A particle in a convex triangle

The vertices are A(0, 0), B(4, 0) and C(2, 3). Bound the lowest eigenvalue λ of the continuum −∇² with hard walls.

Bounds are rounded outwards (lower ones down, upper ones up), and mean energies are rounded up. Gaps come from the printed bounds.

Each side has a linear function d that vanishes on it, and a point's distance from it is d/|∇d|.

side | function | length | value at (2, 1) | length/distance
AB | d₁ = y | 4 | 1 | 4
BC | d₂ = 12 − 3x − 2y | √13 | 4 | 13/4
CA | d₃ = 3x − 2y | √13 | 4 | 13/4

The area is S = 6, the perimeter P = 11.211, and the last column adds up to Q = 10.500. As 4d₁ + d₂ + d₃ = 12, the inradius is R ≤ 12/(4 + √13 + √13) ≤ 1.071. With j = 2.4048255… the first zero of J₀, the classical inequalities for convex regions give:

name | inequality | bound
Hersch | λ ≥ (π/2R)² | 2.151
Makai | λ ≥ (πP/4S)² | 2.153
Faber–Krahn | λ ≥ πj²/S | 3.028
Pólya–Szegő | λ ≤ j²Q/2S | 5.061
Pólya | λ ≤ (πP/2S)² | 8.615

Next, |∇ψ|² = (3/4)(∂yψ)² + (1/8)(2∂xψ − ∂yψ)² + (1/8)(2∂xψ + ∂yψ)². The longest chords in these directions are 3×(0, 1) (between C and (2, 0)), (3/2)×(2, −1) (between B and (1, 3/2)) and (3/2)×(2, 1) (between A and (3, 3/2)). On a chord t×v, the squared derivative along v costs at least π²/t², so λ ≥ π²(1/12 + 1/18 + 1/18) ≥ 1.919.

Barta's bound is the infimum of −∇²φ/φ for a positive φ. With φ = d₁ d₂ d₃ that ratio is

4/(d₁d₂) + 4/(d₁d₃) + 10/(d₂d₃).

Exact Bernstein coefficients on 28 triangles show it to be at least 2.6. At (2, 1.1), where d = (1.1, 3.8, 3.8), it is 2.606. This bound is below Faber–Krahn's.

Crouzeix–Raviart elements prove λ₂ ≥ 8.50, so Temple's bound is mean − variance/(8.50 − mean). The trial states are d₁d₂d₃ times a polynomial. The mean energy and variance below belong to the polynomial that is best for Temple, and Rayleigh's upper bound has its own.

degree | terms | mean | variance | Temple | Rayleigh | gap/Rayleigh | time
0 | 1 | 4.084 | 7.39 | 2.410 | 4.084 | 41% | 3 ms
1 | 3 | 4.063 | 6.93 | 2.501 | 4.063 | 38% | 4 ms
2 | 6 | 3.8322 | 0.132 | 3.803 | 3.824 | 0.55% | 5 ms
4 | 15 | 3.81938 | 0.00114 | 3.81913 | 3.81935 | 0.0058% | 9 ms
6 | 28 | 3.819337 | 8.2×10⁻⁵ | 3.819319 | 3.819337 | 0.00047% | 10 ms
8 | 45 | 3.8193361 | 1.68×10⁻⁵ | 3.8193325 | 3.8193361 | 9.4×10⁻⁵% | 20 ms

Lehmann–Goerisch with 331 quintic finite-element functions gives 3.81933595 ≤ λ ≤ 3.81933614. Rayleigh's 3.8193361 remains the best upper bound.